Two-electron density-matrix bounds for hydroxylamine (H₂NOH), (8e, 8o)

The model geometry is Cs, with these bond lengths in Å: N–O 1.41; N–H1, N–H2 1.02; O–H3 0.96. Angles: H1–N–O 105°, H3–O–N 104°. Dihedral: H1–N–O–H3 124°. H is the Coulomb Hamiltonian of 8 electrons in the 8 natural orbitals of a ¹A′ CASSCF/cc-pVDZ solution, with 5 inner orbitals (4 a′, 1 a″) kept full. This finite model is defined by its integrals in double precision, and its lower bounds say nothing about the continuum.

Orbitals (Cs labels; main atomic weights):
1 (a′): mixed; N 2p 36%, H1/H2 1s 23%, O 2p 19%
2 (a″): σ(N–H); N 2p 59%, H1/H2 1s 40%
3 (a′): σ(O–H3); O 2p 46%, H3 1s 21%, N 2p 17%
4 (a′): σ(N–O); O 2p 54%, N 2p 40%
5 (a′): σ*(N–O); N 2p 41%, O 2p 34%
6 (a′): σ*(O–H3); H3 1s 38%, O 2p 16%, H1/H2 1s 16%, non-valence 10%
7 (a″): σ*(N–H); H1/H2 1s 57%, N 2p 35%
8 (a′): σ*(N–H, O–H); H1/H2 1s 37%, H3 1s 22%, N 2p 14%, non-valence 10%

The determinant Φ with occupations |22220000⟩ lies at −130.9958 hartree. E is H's lowest singlet eigenvalue, in millihartree (mEh) from there, and −E will be called the correlation energy. How closely does each positivity condition bound E, and what does it forbid?

Energy bounds are rounded outwards (lower ones down, upper ones up). The gaps and percentages that follow come from the printed numbers, and are rounded down where marked ≥.

⟨H⟩ is linear in the one- and two-electron density matrices (the moments), so its minimum under conditions that every state obeys is a lower bound, here certified in interval arithmetic. The minimizing moments are called the optimum. With annihilators a, occupations n = a†a and their total N, ⟨B†B⟩ ≥ 0 for any linear combination B of monomials aa (D), a†a† (Q) or a†a (G). For aaa (T1) or a†aa (T2), the three-electron terms cancel in ⟨B†B + BB†⟩ ≥ 0. The moments are spin-invariant, and obey the sum rules ⟨X(N − 8)⟩ = ⟨XS_z⟩ = 0 for X = 1 or a†a. So the 8 electrons form 10 singlet and 18 triplet pairs, as do the 8 holes. The 616 distinct moments fill blocks of these sizes.
operators | A′ | A″
D, Q, spin 0 | 24 | 12
D, Q, spin 1 | 16 | 12
G, spin 0 | 40 | 24
G, spin 1 | 40 | 24
T1, spin 1/2 | 94 | 74
T1, spin 3/2 | 26 | 30
T2, spin 1/2 | 288 | 224
T2, spin 3/2 | 120 | 104

H couples Φ by V = 215 mEh to a function with occupations |22202000⟩ that lies Δ = 1617 above it, so those two alone reach about Δ/2 − √(V² + Δ²/4) = −28. Full CI (924 ¹A′ functions) gives a state Ψ with the leading weights |22220000⟩ 0.949, |22202000⟩ 0.013, |20220020⟩ 0.0048, |12120101⟩ 0.0043, |11220011⟩ 0.0035, |22020200⟩ 0.0031 and occupations 1.980, 1.977, 1.977, 1.962, 0.038, 0.023, 0.022, 0.022. Ψ proves E ≤ −113.113 and is numerically exact, so a lower bound's gap to that is its own slack. Among cheaper upper bounds, CISD (87 functions) gives −108.5, CISDT (299 functions) gives −108.8 and CISDTQ (625 functions) gives −113.035.

In the ladder, Pauli caps each spin orbital at one electron. An eigenvalue is the least value of a condition's mean square over B with coefficients of norm 1, and the last column has those below −10⁻⁵ of the next two conditions, at each optimum.
conditions | E ≥ | gap | gap over −E | seconds | eigenvalues
D | −5423 | 5309.887 | 4694% | 0.1 | Q −3.0, G −12
D+Pauli | −4017 | 3903.887 | 3451% | 0.2 | Q −1.0, G −6.0
DQ | −538 | 424.887 | 376% | 0.1 | G −1.3, T1 −0.33
DG | −123.64 | 10.527 | 9.3% | 0.3 | Q −0.029, T1 −0.023
DQG | −120.41 | 7.297 | 6.5% | 0.4 | T1 −0.0041, T2 −0.0057
DQG+T1 | −114.963 | 1.850 | 1.6% | 0.8 | T2 −0.0018
DQG+T2 | −113.404 | 0.291 | 0.26% | 5.5 | –
DQG+T1+T2 | −113.401 | 0.288 | 0.25% | 6.2 | –

D alone lets orbital 3 [σ(O–H3)] hold 3.72 electrons, and Pauli closes 26% of the D gap.

The D+Pauli optimum violates Q, for example on orbital 2 [σ(N–H)]. For B = a†₂↑a†₂↓, B†B = (1−n₂↑)(1−n₂↓) = 1 − n₂↑ − n₂↓ + n₂↑n₂↓ has the mean 0.006 in Ψ, but −0.870 in that optimum. In all, Q closes 89% of the D+Pauli gap. Imposing this inequality alone gives E ≥ −3712, or 8.8% of the gain from Q.

The DQ optimum violates G, for example on orbitals 1 [mixed], 3 [σ(O–H3)], 6 [σ*(O–H3)] and 8 [σ*(N–H, O–H)]. Take B₁ = a†₁↑a₃↑ and B₂ = a†₆↓a₈↓.
rounded mean of | Ψ | DQ
B₁†B₁ = (1−n₁↑)n₃↑ = n₃↑ − n₁↑n₃↑ | 0.010 | 0.042
B₂†B₂ = (1−n₆↓)n₈↓ = n₈↓ − n₆↓n₈↓ | 0.011 | 0.031
B₁†B₂ = a†₃↑a₁↑a†₆↓a₈↓ = a†₃↑a†₆↓a₈↓a₁↑ | 0.003 | 0.124
In the last column the cross term's size exceeds the Cauchy–Schwarz limit √(0.042×0.031) = 0.036. For B = B₁ − B₂, ⟨B†B⟩ = 0.042 + 0.031 − 2×0.124 = −0.175, against 0.015 in Ψ. In all, G closes 98% of the DQ gap. Imposing this 2×2 block alone gains next to nothing. All of G on these 4 orbitals gives E ≥ −503, or 8.4% of the gain from G.

The DG optimum violates Q, for example on orbitals 3 [σ(O–H3)], 4 [σ(N–O)] and 5 [σ*(N–O)]. Take B₁ = a†₅↑a†₅↓, B₂ = a†₄↑a†₄↓ and B₃ = a†₃↑a†₃↓.
rounded mean of | Ψ | DG
B₁†B₁ = (1−n₅↑)(1−n₅↓) = 1 − n₅↑ − n₅↓ + n₅↑n₅↓ | 0.976 | 0.977
B₂†B₂ = (1−n₄↑)(1−n₄↓) = 1 − n₄↑ − n₄↓ + n₄↑n₄↓ | 0.015 | 0.015
B₃†B₃ = (1−n₃↑)(1−n₃↓) = 1 − n₃↑ − n₃↓ + n₃↑n₃↓ | 0.006 | 0.005
B₁†B₂ = a₅↓a₅↑a†₄↑a†₄↓ = a†₄↑a†₄↓a₅↓a₅↑ | −0.116 | −0.123
B₁†B₃ = a₅↓a₅↑a†₃↑a†₃↓ = a†₃↑a†₃↓a₅↓a₅↑ | −0.011 | −0.031
B₂†B₃ = a₄↓a₄↑a†₃↑a†₃↓ = a†₃↑a†₃↓a₄↓a₄↑ | 0.002 | −0.008
For B = B₁ + 5B₂ + 4B₃, the last column gives ⟨B†B⟩ = 0.977 + 25×0.015 + 16×0.005 − 10×0.123 − 8×0.031 − 40×0.008 = −0.366, against 0.279 in Ψ. In all, Q closes 31% of the DG gap. Imposing this 3×3 block alone gives E ≥ −123.37, or 8.4% of the gain from Q. All of Q on these 3 orbitals gives E ≥ −123.34, or 9.3% of that gain.

The DQG optimum violates T1, for example on orbitals 3 [σ(O–H3)], 4 [σ(N–O)] and 5 [σ*(N–O)]. Take B₁ = a₅↑a₄↓a₄↑ and B₂ = a₅↑a₄↑a₃↓ (braces are anticommutators).
rounded mean of | Ψ | DQG
{B₁†, B₁} = n₄↑n₄↓n₅↑ + (1−n₄↑)(1−n₄↓)(1−n₅↑) = 1 − n₄↑ − n₄↓ − n₅↑ + n₄↑n₄↓ + n₄↑n₅↑ + n₄↓n₅↑ | 0.0015 | 0.0007
{B₂†, B₂} = n₃↓n₄↑n₅↑ + (1−n₃↓)(1−n₄↑)(1−n₅↑) | 0.0015 | 0.0004
{B₁†, B₂} = −[n₄↑n₅↑ − (1−n₄↑)(1−n₅↑)]a†₄↓a₃↓ = (1 − n₄↑ − n₅↑)a†₄↓a₃↓ | −0.0007 | −0.0014
In the last column the cross term's size exceeds the Cauchy–Schwarz limit √(0.0007×0.0004) = 0.0005. For B = B₁ + B₂, ⟨B†B + BB†⟩ = 0.0007 + 0.0004 − 2×0.0014 = −0.0017, against 0.0016 in Ψ. In all, T1 closes 75% of the DQG gap. Imposing this 2×2 block alone gives E ≥ −120.36, or 0.9% of the gain from T1. All of T1 on these 3 orbitals gives E ≥ −120.35, or 1.1% of that gain.

The DQG optimum violates T2, for example on orbitals 1 [mixed], 4 [σ(N–O)], 5 [σ*(N–O)] and 6 [σ*(O–H3)]. Take B₁ = a†₆↓a₅↑a₁↑ and B₂ = a†₅↓a₅↑a₄↑.
rounded mean of | Ψ | DQG
{B₁†, B₁} = n₁↑n₅↑(1−n₆↓) + (1−n₁↑)(1−n₅↑)n₆↓ = n₆↓ + n₁↑n₅↑ − n₁↑n₆↓ − n₅↑n₆↓ | 0.0194 | 0.0170
{B₂†, B₂} = n₄↑n₅↑(1−n₅↓) + (1−n₄↑)(1−n₅↑)n₅↓ | 0.0015 | −0.0001
{B₁†, B₂} = −[n₅↑ + (1−n₅↑)]a†₁↑a†₅↓a₆↓a₄↑ = −a†₁↑a†₅↓a₆↓a₄↑ | 0.0022 | 0.0040
The last column's −0.0001 for B₂ is already impossible, and the cross term makes it worse. For B = B₁ − 3B₂, ⟨B†B + BB†⟩ = 0.0170 − 9×0.0001 − 6×0.0040 = −0.0079, against 0.0197 in Ψ. In all, T2 closes 96% of the DQG gap. Imposing this 2×2 block alone gives E ≥ −120.30, or 1.6% of the gain from T2. All of T2 on these 4 orbitals gives E ≥ −119.94, or 6.7% of that gain.

T2 closes 84% of the DQG+T1 gap. Its eigenvalue −0.0018 at that optimum belongs to B = 0.29 a†₆↑a₈↑a₃↑ − 0.26 n₆↑a₃↑ + 0.25 a†₈↑a₆↑a₃↑ − 0.23 n₆↑a₁↑ + 0.23 a†₆↓a₈↓a₃↑ + …

The optima's moments, here and above, are uncertified. In this selection, n with no arrow counts both spins, and S is an orbital's spin.
rounded mean of | Ψ | DQG+T1+T2 | DQG+T1 | DQG | DQ
n₁ | 1.980 | 1.979 | 1.980 | 1.977 | 1.617
n₂ | 1.977 | 1.977 | 1.975 | 1.975 | 1.686
n₃ | 1.977 | 1.976 | 1.975 | 1.974 | 1.446
n₄ | 1.962 | 1.962 | 1.961 | 1.960 | 1.549
n₅ | 0.038 | 0.039 | 0.040 | 0.040 | 0.447
n₆ | 0.023 | 0.023 | 0.024 | 0.024 | 0.522
n₇ | 0.022 | 0.022 | 0.023 | 0.025 | 0.314
n₈ | 0.022 | 0.022 | 0.022 | 0.025 | 0.419
a†₅↑a†₅↓a₄↓a₄↑ | −0.116 | −0.116 | −0.118 | −0.121 | −0.264
a†₇↑a†₇↓a₂↓a₂↑ | −0.071 | −0.071 | −0.073 | −0.075 | −0.172
a†₆↑a†₆↓a₃↓a₃↑ | −0.056 | −0.056 | −0.058 | −0.060 | −0.162
S₆·S₈ | −0.005 | −0.005 | −0.004 | −0.005 | 0.089
S₂·S₇ | −0.004 | −0.004 | −0.004 | −0.004 | −0.001

So −113.401 ≤ E ≤ −113.113. CISD provably holds at least 108.5/120.41 ≥ 90.1% of the correlation energy by DQG, and 108.5/113.401 ≥ 95.6% by DQG+T1+T2.